Casimir bounds for a Heisenberg magnet on a graph of ten sites and 17 bonds

Site i has spin sᵢ and spin vector Sᵢ (ħ = 1). Enclose the lowest eigenvalue E₀ of
  (a) H = 4S₁·S₂ + 5S₁·S₃ + 5S₁·S₄ + 4S₁·S₅ + 4S₂·S₅ + 5S₂·S₆ + 4S₃·S₆ + 5S₃·S₇ + 4S₄·S₆ + 5S₄·S₇ + S₅·S₆ + 4S₅·S₇ + 4S₅·S₈ + 5S₆·S₈ + S₆·S₉ + S₆·S₁₀ + 4S₇·S₈, with all spins 3/2
  (b) H = 5S₁·S₂ + 4S₁·S₃ + 4S₁·S₄ + 4S₁·S₅ + 5S₂·S₅ + 3S₂·S₆ + 5S₃·S₆ + 5S₃·S₇ + 5S₄·S₆ + 5S₄·S₇ + 4S₅·S₆ + 4S₅·S₇ + 4S₅·S₈ + 5S₆·S₈ + 4S₆·S₉ + 5S₆·S₁₀ + 5S₇·S₈, with all spins 1/2

Bounds are rounded outwards (lower ones down, upper ones up). Percentages come from the rounded numbers as printed.

(a) Giving each term its own lowest eigenvalue, E₀ ≥ −975/4. Larger blocks can do better, and the addition of angular momenta solves some of them.

If the spins of two groups of sites add up to p ≥ q, the scalar product of their spin vectors is at least −q(p + 1). Allowing stars (a site with some of its neighbours), write H as the sum of the left sides in
  S₁·(S₃ + S₄) ≥ −(3/2)·4 = −6
  4S₁·(S₂ + S₃ + S₄ + S₅) ≥ −4·(3/2)·7 = −42
  S₂·(S₅ + S₆) ≥ −6
  3S₅·(S₂ + S₈) ≥ −3·(3/2)·4 = −18
  3S₆·(S₂ + S₃ + S₄ + S₈) ≥ −3·(3/2)·7 = −63/2
  S₆·(S₂ + S₃ + S₄ + S₅ + S₈ + S₉ + S₁₀) ≥ −(3/2)·(23/2) = −69/4
  S₇·(S₃ + S₄) ≥ −6
  4S₇·(S₃ + S₄ + S₅ + S₈) ≥ −42
  S₈·(S₅ + S₆) ≥ −6
The shared terms add up: 1 + 4 = 5 for S₁·S₃, S₁·S₄, S₃·S₇, S₄·S₇; 1 + 3 = 4 for S₂·S₅; 1 + 3 + 1 = 5 for S₂·S₆; 3 + 1 = 4 for S₅·S₈, S₃·S₆, S₄·S₆; 3 + 1 + 1 = 5 for S₆·S₈. So E₀ ≥ −699/4 = −174.75.

Over all pairs of a group with total spin S, Σ Sᵢ·Sⱼ = [S(S+1) − Σ sᵢ(sᵢ+1)]/2. Allowing fully connected groups, write H as the sum of the left sides in
  (9/2)S₁·(S₃ + S₄) ≥ −(9/2)·(3/2)·4 = −27
  (1/2)S₁·(S₂ + S₃ + S₄ + S₅) ≥ −(1/2)·(3/2)·7 = −21/4
  (1/2)S₆·(S₂ + S₈) ≥ −(1/2)·(3/2)·4 = −3
  3S₆·(S₂ + S₃ + S₄ + S₈) ≥ −63/2
  S₆·(S₂ + S₃ + S₄ + S₈ + S₉ + S₁₀) ≥ −(3/2)·10 = −15
  (9/2)S₇·(S₃ + S₄) ≥ −27
  (1/2)S₇·(S₃ + S₄ + S₅ + S₈) ≥ −21/4
  (7/2)[S₁·S₂ + S₁·S₅ + S₂·S₅] ≥ (7/2)(3/4 − 3·(15/4))/2 = −147/8
  (1/2)[S₂·S₅ + S₂·S₆ + S₅·S₆] ≥ (1/2)(3/4 − 3·(15/4))/2 = −21/8
  (1/2)[S₅·S₆ + S₅·S₈ + S₆·S₈] ≥ −21/8
  (7/2)[S₅·S₇ + S₅·S₈ + S₇·S₈] ≥ −147/8
Here 9/2 + 1/2 = 5 for S₁·S₃, S₁·S₄, S₃·S₇, S₄·S₇; 1/2 + 7/2 = 4 for S₁·S₂, S₁·S₅, S₅·S₇, S₇·S₈, S₅·S₈; 1/2 + 3 + 1 + 1/2 = 5 for S₂·S₆, S₆·S₈; 3 + 1 = 4 for S₃·S₆, S₄·S₆; 7/2 + 1/2 = 4 for S₂·S₅; 1/2 + 1/2 = 1 for S₅·S₆. So E₀ ≥ −156. Allowing bipartite blocks (two groups with every bond between them) gains nothing.

For an upper bound, take the state with
  S₁ + S₆ + S₇ (spin 9/2) and S₂ + S₃ + S₄ + S₅ + S₈ (spin 15/2) coupled to spin 3 down, with scalar product −153/4 and ⟨S₁ᶻ⟩ = ⟨S₆ᶻ⟩ = ⟨S₇ᶻ⟩ = 9/8, ⟨S₂ᶻ⟩ = ⟨S₃ᶻ⟩ = ⟨S₄ᶻ⟩ = ⟨S₅ᶻ⟩ = ⟨S₈ᶻ⟩ = −51/40
  S₁₀ᶻ = S₉ᶻ = −3/2
In a group of sites at its largest spin p, Sᵢ acts as sᵢ/p times the group's spin, and an inner bond gives sᵢsⱼ. The moments follow from a rule: if spins p and q are coupled to total spin S with Sᶻ = S, the first has the mean z component [S(S+1) + p(p+1) − q(q+1)]/(2S + 2). A bond between separate factors of the state gives ⟨Sᵢᶻ⟩⟨Sⱼᶻ⟩. This gives ⟨H⟩ = 4·(−51/20) + 5·(−51/20) + 5·(−51/20) + 4·(−51/20) + 4·(9/4) + 5·(−51/20) + 4·(−51/20) + 5·(−51/20) + 4·(−51/20) + 5·(−51/20) − 51/20 + 4·(−51/20) + 4·(9/4) + 5·(−51/20) + (9/8)·(−3/2) + (9/8)·(−3/2) + 4·(−51/20) = −1005/8 = −125.625.

Hence −156 ≤ E₀ ≤ −125.625, a gap of 24% of the trial energy's depth below the spectrum's mean (at 0).

(b) Term by term, E₀ ≥ −57.

Allowing stars, write H as the sum of the left sides in
  4S₁·(S₂ + S₃ + S₄ + S₅) ≥ −4·(1/2)·3 = −6
  S₂·(S₁ + S₅) ≥ −(1/2)·2 = −1
  4S₅·(S₂ + S₈) ≥ −4·(1/2)·2 = −4
  S₆·(S₃ + S₄ + S₈ + S₁₀) ≥ −(1/2)·3 = −3/2
  S₆·(S₃ + S₄ + S₅ + S₈ + S₉ + S₁₀) ≥ −(1/2)·4 = −2
  3S₆·(S₂ + S₃ + S₄ + S₅ + S₈ + S₉ + S₁₀) ≥ −3·(1/2)·(9/2) = −27/4
  S₇·(S₃ + S₄ + S₈) ≥ −(1/2)·(5/2) = −5/4
  4S₇·(S₃ + S₄ + S₅ + S₈) ≥ −6
Here 4 + 1 = 5 for S₁·S₂; 1 + 4 = 5 for S₂·S₅, S₃·S₇, S₄·S₇, S₇·S₈; 1 + 1 + 3 = 5 for S₃·S₆, S₄·S₆, S₆·S₈, S₆·S₁₀; 1 + 3 = 4 for S₅·S₆, S₆·S₉. So E₀ ≥ −57/2 = −28.5.

Allowing fully connected groups, write H as the sum of the left sides in
  3S₁·(S₃ + S₄) ≥ −3·(1/2)·2 = −3
  S₁·(S₂ + S₃ + S₄) ≥ −5/4
  S₆·(S₃ + S₄ + S₈ + S₁₀) ≥ −3/2
  S₆·(S₃ + S₄ + S₈ + S₉ + S₁₀) ≥ −(1/2)·(7/2) = −7/4
  S₆·(S₃ + S₄ + S₅ + S₈ + S₉ + S₁₀) ≥ −2
  2S₆·(S₂ + S₃ + S₄ + S₅ + S₈ + S₉ + S₁₀) ≥ −2·(1/2)·(9/2) = −9/2
  4S₇·(S₃ + S₄) ≥ −4
  S₇·(S₃ + S₄ + S₈) ≥ −5/4
  4[S₁·S₂ + S₁·S₅ + S₂·S₅] ≥ 4(3/4 − 3·(3/4))/2 = −3
  S₂·S₅ + S₂·S₆ + S₅·S₆ ≥ (3/4 − 3·(3/4))/2 = −3/4
  4[S₅·S₇ + S₅·S₈ + S₇·S₈] ≥ −3
Here 3 + 1 = 4 for S₁·S₃, S₁·S₄; 1 + 4 = 5 for S₁·S₂, S₇·S₈; 1 + 1 + 1 + 2 = 5 for S₃·S₆, S₄·S₆, S₆·S₈, S₆·S₁₀; 1 + 1 + 2 = 4 for S₆·S₉; 1 + 2 + 1 = 4 for S₅·S₆; 2 + 1 = 3 for S₂·S₆; 4 + 1 = 5 for S₃·S₇, S₄·S₇, S₂·S₅. So E₀ ≥ −26. Allowing bipartite blocks gains nothing.

For an upper bound, take the state with
  S₃ + S₄ + S₈ + S₁₀ (spin 2) and S₁ + S₆ + S₇ (spin 3/2) coupled to spin 1/2 up, with scalar product −9/2 and ⟨S₁ᶻ⟩ = ⟨S₆ᶻ⟩ = ⟨S₇ᶻ⟩ = −1/6, ⟨S₃ᶻ⟩ = ⟨S₄ᶻ⟩ = ⟨S₈ᶻ⟩ = ⟨S₁₀ᶻ⟩ = 1/4
  the singlet S₂·S₅ = −3/4
  S₉ᶻ = 1/2
This gives ⟨H⟩ = 4·(−3/8) + 4·(−3/8) + 5·(−3/4) + 5·(−3/8) + 5·(−3/8) + 5·(−3/8) + 5·(−3/8) + 5·(−3/8) + 4·(−1/6)·(1/2) + 5·(−3/8) + 5·(−3/8) = −485/24 ≤ −20.2083.

Hence −26 ≤ E₀ ≤ −20.2083, a gap of 29% of the trial energy's depth below the spectrum's mean (at 0). Numerically (uncertified) E₀ ≈ −21.9133, so the lower bound has 71% of the slack.